Contact forces on a line: energy bounds for AABBC with masses 6 : 1 : 3

Particles on a continuous line, at zero total momentum, have H = Σpᵢ²/2mᵢ − Σgᵢⱼ δ(xᵢ − xⱼ), with ħ = 1, masses m_A = 6, m_B = 1 and m_C = 3, and couplings g_AA = 3, g_AB = 1, g_AC = 4, g_BB = 3 and g_BC = −1. Like particles are bosons. Bound the bottom E of the spectrum of AABBC, and test its stability.

Bounds given as decimals are rounded outwards (lower ones down, upper ones up), and decimal values of ε down. Percentages come from the printed numbers.

Pairs. If the kinetic energy is shared out as Σaᵢⱼpᵢⱼ², with pᵢⱼ conjugate to xᵢ − xⱼ, each attractive pair contributes at least −g²/4a. With μ the reduced mass, the naive a = 1/(8μ) drops the pairs' overall motion, and Hall and Post's a = (mᵢ + mⱼ)/(2μΣm) does not. Their optimized version also mixes spectators' momenta into each pᵢⱼ (particles are numbered alphabetically). Percentages are gaps to the best upper bound, relative to its size.
The attractive pairs AA, AB, AC and BB get a = (1/24, 7/48, 1/16, 1/4) and E ≥ −54 + 4 × (−12/7) + 2 × (−64) − 9 = −1385/7 (203%), or a = (2/17, 49/204, 9/68, 2/17) and E ≥ −153/8 + 4 × (−51/49) + 2 × (−272/9) − 153/8 ≥ −102.86 (58%). With p₁₂ = (p₁ − p₂)/2, p₁₃ = (p₁ − p₃)/2 + (1075/2248)p₂ + (60/281)p₄ + (541/1124)p₅, p₁₅ = (p₁ − p₅)/2 + (11/120)p₂ + (3/20)(p₃ + p₄) and p₃₄ = (p₃ − p₄)/2, the shares can be a = (0.11149, 0.17792, 0.16443, 0.63753), rounded down, and E ≥ −77.99 (20%).

Orderings. Cut space into the orderings of the particles, and split each contact's g into shares y and y′ for the two orderings that meet there. In one ordering, give the particles numbers u that step up by y from left to right. Completing the squares |∂ᵢΨ + 2mᵢuᵢΨ|², with Σmu shifted to 0, absorbs those shares and leaves the energy ε = −2[Σmu² − (Σmu)²/Σm], so E ≥ min ε. One choice is y = g/2. Another is Barta's, 2mᵢuᵢ = −∂ᵢ ln ψ for ψ = exp(−Σκᵢⱼ|xᵢ − xⱼ|) with κ = μg, and then ε is ψ's local energy. Mirror images are counted together.
Here κ = 9 (AA), 6/7 (AB), 8 (AC), 3/2 (BB) and −3/4 (BC).
ordering | ε for y = g/2 | 2mu from ψ | its ε
AABBC | −825/17 | −131/7, −5/7, 27/28, 111/28, 29/2 | −72.60
AABCB | −314/17 | −131/7, −5/7, 27/28, 16, 69/28 | −3619/48
AACBB | −1245/17 | −131/7, −5/7, 35/2, −15/28, 69/28 | −83.45
ABABC | −149/17 | −131/7, −3/4, 1, 111/28, 29/2 | −72.45
ABACB | −695/17 | −131/7, −3/4, 1, 16, 69/28 | −75.26
ABBAC | −1563/17 | −131/7, −3/4, 9/4, 19/7, 29/2 | −67.66
ABBCA | −1305/17 | −131/7, −3/4, 9/4, −3/2, 131/7 | −61.56
ABCAB | −587/17 | −131/7, −3/4, 0, 17, 69/28 | −56.59
ABCBA | −1 | −131/7, −3/4, 0, 3/4, 131/7 | −58.94
ACABB | −2304/17 | −131/7, 3/2, 107/7, −15/28, 69/28 | −52.22
ACBAB | −545/17 | −131/7, 3/2, −9/4, 17, 69/28 | −59.22
BAABC | −383/17 | −69/28, −17, 1, 111/28, 29/2 | −70.11
BAACB | −1055/17 | −69/28, −17, 1, 16, 69/28 | −72.91
BABAC | −689/17 | −69/28, −17, 9/4, 19/7, 29/2 | −65.31
BACAB | −121 | −69/28, −17, 0, 17, 69/28 | −54.24
BBAAC | −75 | −69/28, 15/28, −107/7, 19/7, 29/2 | −58.31
Halving is limited by ACABB, where u = (0, 2, 4, 9/2, 6) and E ≥ −2[657/4 − (81/2)²/17] = −2304/17 (108%). Barta's choice is limited by AACBB, and gives E ≥ −83.45 (28%).

Best shares. Maximizing min ε, with y + y′ ≥ g at each contact, is a convex problem, whose solution is rounded here. The last column compares its multipliers with the orderings' probabilities in the best one-term trial state, each rounded so that they add up to 1.
ordering | y | ε | probability
AABBC | 1.5, 0.484, 1.5, 0.261 | −65.58 | 0.004 / 0.004
AABCB | 1.5, 0.753, 1.655, −1.261 | −65.56 | 0.025 / 0.025
AACBB | 1.5, 2.425, −2.655, 1.5 | −65.57 | 0.185 / 0.188
ABABC | 1.115, 0.516, 1.791, 0.338 | −65.54 | 0.004 / 0.004
ABACB | 1.349, 0.247, 2.352, −1.338 | −65.58 | 0.025 / 0.023
ABBAC | 1.102, 1.5, −0.791, 2.094 | −65.54 | 0.004 / 0.004
ABBCA | 1.197, 1.5, −1.379, 1.906 | −65.58 | 0.003 / 0.003
ABCAB | 1.434, 0.133, 1.648, −0.266 | −65.56 | 0.020 / 0.020
ABCBA | 1.266, 0.379, 0.379, 1.266 | −65.52 | 0.001 / 0.001
ACABB | 1.607, 1.575, −1.492, 1.5 | −65.53 | 0.151 / 0.178
ACBAB | 1.801, −1.133, 2.492, −0.196 | −65.55 | 0.022 / 0.021
BAABC | −0.115, 1.5, 1.647, 0.58 | −65.53 | 0.029 / 0.029
BAACB | −0.349, 1.5, 2.416, −1.58 | −65.57 | 0.215 / 0.171
BABAC | −0.102, 2.306, −0.647, 2.199 | −65.59 | 0.029 / 0.027
BACAB | −0.434, 1.584, 1.584, −0.434 | −65.51 | 0.087 / 0.077
BBAAC | 1.5, −1.306, 1.5, 2.393 | −65.56 | 0.196 / 0.225
So E ≥ −65.59, and with six decimals in y, E ≥ −65.56 (0.48%, 0.1 s).

Upper bounds. The state exp(−Σ c × gap between neighbours) is continuous if each rate c depends only on the two groups that the gap separates, and an ordering then has weight Π1/c, as does its mirror image.
Barta's ψ has c = 131/7 (A|ABBC), 69/28 (B|AABC), 29/2 (C|AABB), 136/7 (AA|BBC), 545/28 (AB|ABC), 241/14 (AC|ABB), 27/14 (BB|AAC) and 517/28 (BC|AAB), and the weighted mean of its unrounded ε gives E ≤ −64.65. Rates (19, 2.5, 15, 18, 20, 19, 2.4, 18) give −65.08, and a sum of six such terms gives −65.25 (12 s).

Result. The same method bounds the fragments, whose energies are the break-up thresholds. For the whole cluster, −65.56 ≤ E ≤ −65.25. The thresholds obey E(AAC) + E(BB) ≥ −63.47, E(AABC) ≥ −61.75, E(AABB) ≥ −21.19 and E(ABB) + E(AC) ≥ −19.97, and the rest are no lower than the last, so AABBC is stable by at least 1.7.